A Peierls distortion of the Kondo lattice model on the comb at n = 3/4

Spin-½ electrons move on an infinite one-dimensional lattice with sites A, B, C and D in each cell. Each site i also has a localized spin ½, labelled i′. Each cell's bonds, with the far end's cell offset in brackets, are of two types:
  α (backbone): A–C, C–A(1), with t = 1
  β (teeth): A–B, C–D, with t = 0.7
Coordination numbers are 3 for A and C, and 1 for B and D.

  H = −Σ_bonds t T_ij + Σ_sites J_K S_i·S_i′,

with T_ij = Σ_σ (c†_iσ c_jσ + h.c.), n_i = n_i↑ + n_i↓ and S_i the spin at i. Here J_K = −2. There are n = 3/4 electrons per site, or 3 per cell, and e is the ground-state energy per site. A static distortion multiplies t by 1 + u on A–C, and by 1 − u on C–A(1), at an elastic cost Ku² per site, with |u| ≤ 1. For which K does the minimum of Φ = e(u) + Ku² provably lie at u ≠ 0, and where?

Bounds on e, Φ and |u| are rounded outwards (lower ones down, upper ones up), and the limits on K down. Gaps come from the printed numbers.

Lower bounds come from Anderson's argument. In a symmetry-averaged state equivalent terms have equal means, so one cell of H − μ Σ n_i has the same mean as any cluster operator h with the same total coefficient for each type of term. That mean is at least the lowest level of h over all particle numbers, or the sum of these if several clusters share h. The equivalent sites are A ~ C and B ~ D. At u ≠ 0 only the symmetries that keep the distortion count, so some types split. The coefficients are optimized on the sites A0 B0 C0 (I) and A0 C0 A1 (II), and then on A0 B0 C0 D0 A1, there with T_ij and S_i·S_j allowed on further pairs, in 8 s a point. Sites are named by position, so B1 is site B of cell 1. Upper bounds are from matrix-product states of bond dimension up to 56. The gap between the two is given relative to the energy 0.699 that the undistorted trial state gains over uncorrelated sites, filled at random so as to minimize just the on-site terms. At u = 0 these have energy −0.375.

At u = 0, with sites numbered from 1 as listed, the coefficients on three sites, at μ = −0.52, round to
  h on I = −0.89 T_13 − 1.4 T_12 − 2.4 S_1·S_1′ − 0.16 S_3·S_3′ − 4 S_2·S_2′ + 0.81 n_1 − 0.09 n_3 + 1.04 n_2.
  h on II = −1.11(T_12 + T_23)/2 − 0.06(S_1·S_1′ + S_3·S_3′)/2 − 1.38 S_2·S_2′ + 0.01(n_1 + n_3)/2 + 0.31 n_2.
With 0, 1, 2, … electrons the lowest levels are about 0.00, −1.56, −2.412, −2.415, −2.05, 0.26, 3.52 on I; 0.00, −0.80, −1.361, −1.363, −1.351, −0.54, 0.64 on II. The proved minima give e ≥ [−2.4151 − 1.3630 − 0.52 × 3]/4 ≥ −1.335. A separate certificate, not shown, has less rounded coefficients, and its own minima over all particle numbers give −1.334.

At u = 0.5, the coefficients on three sites, at μ = −0.51, round to
  h on I = −0.97 T_13 − 1.4 T_12 − 2.48 S_1·S_1′ − 0.21 S_3·S_3′ − 4 S_2·S_2′ + 0.8 n_1 − 0.07 n_3 + 1.02 n_2.
  h on II = −0.53 T_12 − 0.5 T_23 − 0.01 S_1·S_1′ − 1.29 S_2·S_2′ − 0.01 S_3·S_3′ + 0.02 n_1 + 0.28 n_2 − 0.01 n_3.
The levels are about 0.00, −1.63, −2.540, −2.536, −2.11, 0.23, 3.50 on I; 0.00, −0.75, −1.268, −1.266, −1.260, −0.51, 0.58 on II. The proved minima give e ≥ [−2.5402 − 1.2684 − 0.51 × 3]/4 ≥ −1.335.

The table's other lower bounds, including all those on 5 sites, come from separate certificates that are not shown. Unless stated otherwise, what follows uses the better lower bound in each row.
u | lower bound, 3 sites | lower bound, 5 sites | upper bound | gap
0 | −1.334 | −1.132 | −1.074 | 8.3%
0.1 | −1.347 | −1.141 | – | –
0.2 | −1.341 | −1.144 | −1.093 | 7.3%
0.3 | −1.336 | −1.153 | −1.111 | 6.0%
0.4 | −1.334 | −1.168 | −1.134 | 4.9%
0.5 | −1.335 | −1.187 | −1.161 | 3.7%
0.6 | −1.337 | −1.211 | −1.192 | 2.7%
0.8 | −1.349 | −1.269 | −1.262 | 1.0%
1 | −1.374 | −1.343 | – | –

The lattice distorts if some trial state has Φ below the lower bound at u = 0:
  u = 0.2: −1.093 is too high
  u = 0.3: −1.111 is too high
  u = 0.4: (−1.132 + 1.134)/0.4² proves it for K < 0.012
  u = 0.5: (−1.132 + 1.161)/0.5² proves it for K < 0.116
  u = 0.6: (−1.132 + 1.192)/0.6² proves it for K < 0.166
  u = 0.8: (−1.132 + 1.262)/0.8² proves it for K < 0.203
So u ≠ 0 for every K < 0.203. The bound from three sites would prove nothing. If the trial energy at u = 0 were exact, the limit would be 0.475.

A symmetry reverses u, and e is concave in u since H is linear in it. So between grid points e lies above the chords of the lower bounds. At K = 0.16 the best trial state has Φ ≤ −1.262 + 0.16 × 0.8² ≤ −1.159.
range of u | slope of the chord | Φ is at least | verdict
0 to 0.1 | −0.09 | −1.140 | excluded
0.1 to 0.2 | −0.03 | −1.140 | excluded
0.2 to 0.3 | −0.09 | −1.139 | excluded
0.3 to 0.4 | −0.15 | −1.143 | excluded
0.4 to 0.5 | −0.19 | −1.147 | excluded
0.5 to 0.6 | −0.24 | −1.154 | excluded
0.6 to 0.8 | −0.29 | −1.167 | possible
0.8 to 1 | −0.37 | −1.183 | possible
Solving for the crossings, and rounding outwards, leaves 0.66 ≤ |u| ≤ 1.

At K = 0.11, u = 0.8 gives Φ ≤ −1.191, which leaves 0.73 ≤ |u| ≤ 1. At K = 0.3, u = 0.4 gives Φ ≤ −1.086, which leaves |u| ≤ 0.75. At K = 1, u = 0 gives Φ ≤ −1.074, which leaves |u| ≤ 0.28.